Charge transfer with three strictly correlated electrons on 9 sites of a square lattice

A finite lattice model has three electrons, at most one per site. The sites are A (0,0), B (1,0), C (2,0), D (1,1), E (2,1), F (0,2), G (1,2), H (2,2), J (1,3):

  A B C
    D E
  F G H
    J

The softened Coulomb pair energy 200/√(r² + 1) is rounded to w = 141, 115, 89, 82, 67, 63, 60 at squared distances r² = 1, 2, 4, 5, 8, 9, 10. For 0 ≤ x ≤ 0.5 the mean occupations are ρ = A 0.5 − x, B 1 − x, C 0.4, D 0.4, E 0.3, F 0.2, G 0.2, H x, J x. A plan is a mixture of configurations (lists of occupied sites) with these means, and V(x) is the least mean repulsion of any plan.

The pair energies are
    B   C   D   E   F   G   H   J
A 141  89 115  82  89  82  67  60
B     141 141 115  82  89  82  63
C         115 141  67  82  89  60
D             141 115 141 115  89
E                  82 115 141  82
F                     141  89 115
G                         141 141
H                             115

Lower bounds. For a potential u on the sites, let c be the least of repulsion minus summed u over the 84 configurations. Averaging over a plan gives V(x) ≥ c + Σ u_i ρ_i(x), a line of slope u_H + u_J − u_A − u_B. Each u below is optimal at the stated x, and a configuration that attains c is in brackets.
1. At x = 0, u = (104, 182, 104, 152, 93, 45, 67, 45, 0) has c = 397 − 438 = −41 (ABD) and Σuρ = 386.7 − 241x, so V ≥ 345.7 − 241x.
2. At x = 0.5, u = (0, 40, 32, 92, 80, 18, 77, 73, 18) has c = 279 − 157 = 122 (AEG) and Σuρ = 132.6 + 51x, so V ≥ 254.6 + 51x.
3. Lines 1 and 2 cross at x ≈ 0.31, where u = (40, 99, 70, 104, 71, 19, 53, 45, 0) has c = 253 − 163 = 90 (ACG) and Σuρ = 224.3 − 94x, so V ≥ 314.3 − 94x.
4. Lines 1 and 3 cross at x ≈ 0.21, where u = (71, 130, 85, 119, 86, 19, 53, 45, 0) has c = 290 − 246 = 44 (ABH) and Σuρ = 287.3 − 156x, so V ≥ 331.3 − 156x.
5. Lines 2 and 3 cross at x ≈ 0.41, where u = (11, 52, 33, 85, 62, 0, 59, 55, 0) has c = 245 − 99 = 146 (ACH) and Σuρ = 135.1 − 8x, so V ≥ 281.1 − 8x.
6. Lines 1 and 4 cross at x ≈ 0.17, where u = (78, 149, 97, 126, 93, 19, 48, 45, 0) has c = 338 − 320 = 18 (ABE) and Σuρ = 318.5 − 182x, so V ≥ 336.5 − 182x.
7. Lines 3 and 4 cross at x ≈ 0.27, where u = (55, 114, 85, 119, 86, 19, 53, 45, 0) has c = 319 − 259 = 60 (ACD) and Σuρ = 263.3 − 124x, so V ≥ 323.3 − 124x.
8. Lines 3 and 5 cross at x ≈ 0.39, where u = (34, 93, 70, 104, 77, 19, 59, 51, 0) has c = 253 − 163 = 90 (ACG) and Σuρ = 218.3 − 76x, so V ≥ 308.3 − 76x.
9. Lines 2 and 5 cross at x ≈ 0.45, where u = (10, 50, 32, 84, 62, 0, 59, 55, 0) has c = 245 − 97 = 148 (ACH) and Σuρ = 131.8 − 5x, so V ≥ 279.8 − 5x.
10. Lines 1 and 6 cross at x ≈ 0.16, where u = (85, 163, 104, 133, 93, 26, 48, 45, 0) has c = 338 − 341 = −3 (ABE) and Σuρ = 343 − 203x, so V ≥ 340 − 203x.

Upper bounds. At both ends, and wherever the highest line changes, a plan attains it:
x = 0: 0.3 BCD + 0.2 ABE + 0.2 ABG + 0.1 ABD + 0.1 BCF + 0.1 BEF costs 0.3·397 + 0.2·338 + 0.2·312 + 0.1·397 + 0.1·290 + 0.1·279 = 345.7.
Lines 1 and 10, x = 5.7/38 = 0.15: 0.2 BCG + 0.2 BEF + 0.15 ACD + 0.15 BDJ + 0.1 ABE + 0.1 ABH + 0.05 BCD + 0.05 BDH costs 0.2·312 + 0.2·279 + 0.15·319 + 0.15·293 + 0.1·338 + 0.1·290 + 0.05·397 + 0.05·338 = 309.55.
Lines 10 and 6, x = 3.5/21 = 1/6: 0.2 BCG + 0.2 BEF + 1/6 ACD + 2/15 BDJ + 0.1 ABE + 0.1 BDH + 1/15 ABH + 1/30 BCJ costs 0.2·312 + 0.2·279 + (1/6)·319 + (2/15)·293 + 0.1·338 + 0.1·338 + (1/15)·290 + (1/30)·264 = 1837/6.
Lines 6 and 4, x = 5.2/26 = 0.2: 0.2 ACD + 0.2 BCG + 0.2 BEF + 0.1 ABH + 0.1 BDH + 0.1 BDJ + 0.1 BEJ costs 0.2·319 + 0.2·312 + 0.2·279 + 0.1·290 + 0.1·338 + 0.1·293 + 0.1·260 = 300.1.
Lines 4 and 7, x = 8/32 = 0.25: 0.2 BEF + 0.15 BCG + 0.15 BDH + 0.15 BDJ + 0.1 ACD + 0.1 ACH + 0.1 BEJ + 0.05 ACG costs 0.2·279 + 0.15·312 + 0.15·338 + 0.15·293 + 0.1·319 + 0.1·245 + 0.1·260 + 0.05·253 = 292.3.
Lines 7 and 3, x = 9/30 = 0.3: 0.2 BDH + 0.2 BEF + 0.1 ACG + 0.1 ACH + 0.1 BCG + 0.1 BDJ + 0.1 BEJ + 0.1 CDJ costs 0.2·338 + 0.2·279 + 0.1·253 + 0.1·245 + 0.1·312 + 0.1·293 + 0.1·260 + 0.1·264 = 286.1.
Lines 3 and 8, x = 6/18 = 1/3: 7/30 BDH + 1/6 BEJ + 1/6 CDJ + 2/15 ACG + 2/15 BEF + 1/15 BCG + 1/15 BFH + 1/30 ACH costs (7/30)·338 + (1/6)·260 + (1/6)·264 + (2/15)·253 + (2/15)·279 + (1/15)·312 + (1/15)·253 + (1/30)·245 = 8489/30.
Lines 8 and 5, x = 27.2/68 = 0.4: 0.3 CDJ + 0.2 BEG + 0.2 BFH + 0.1 ACH + 0.1 BDH + 0.1 BEJ costs 0.3·264 + 0.2·319 + 0.2·253 + 0.1·245 + 0.1·338 + 0.1·260 = 277.9.
Lines 5 and 9, x = 1.3/3 = 13/30: 4/15 CDJ + 0.2 BFH + 1/6 BEJ + 2/15 BEG + 0.1 CDH + 1/15 BGH + 1/30 ACH + 1/30 ADH costs (4/15)·264 + 0.2·253 + (1/6)·260 + (2/15)·319 + 0.1·319 + (1/15)·312 + (1/30)·245 + (1/30)·297 = 8329/30.
Lines 9 and 2, x = 25.2/56 = 0.45: 0.25 CDJ + 0.2 BEJ + 0.2 BFH + 0.15 CDH + 0.1 BGH + 0.05 AEG + 0.05 BEG costs 0.25·264 + 0.2·260 + 0.2·253 + 0.15·319 + 0.1·312 + 0.05·279 + 0.05·319 = 277.55.
x = 0.5: 0.2 BEJ + 0.2 BGH + 0.2 CDJ + 0.1 BFH + 0.1 CDH + 0.1 CFH + 0.1 DEJ costs 0.2·260 + 0.2·312 + 0.2·264 + 0.1·253 + 0.1·319 + 0.1·245 + 0.1·312 = 280.1.
Mixing neighbouring plans attains it in between, so V is exact throughout. Its greatest sag below its end-to-end chord is 20.6, and relative to that the largest gap was 70% with 2 lines, 18% with 3, 11% with 4, 4.6% with 5 to 7 and 1.1% with 8 or 9.

At a kink two potentials are optimal, so their difference stops a combination of counts n from fluctuating:
x | slope | in every optimal plan
0.15 | −241 → −203 | n(CEHJ) = 1
1/6 | −203 → −182 | n(EGHJ) − n(B) = 0
0.2 | −182 → −156 | 12n(G) + 7n(FHJ) − 5n(C) − 12n(B) = −5, and also n(CFHJ) = 1
0.25 | −156 → −124 | n(AB) = 1
0.3 | −124 → −94 | n(FGHJ) = 1
1/3 | −94 → −76 | n(EGH) − n(AB) = 0
0.4 | −76 → −8 | 23n(H) + 19n(GJ) + 4n(E) − 4n(A) − 18n(C) − 22n(B) = 1, and also n(BC) = 1
13/30 | −8 → −5 | 2n(B) + n(ACD) = 2
0.45 | −5 → 51 | 14n(AB) + 9n(C) + 5n(D) = 14, and also n(ABC) = 1
For any bias b between −76 and −8, V(x) − bx is least at x = 0.4.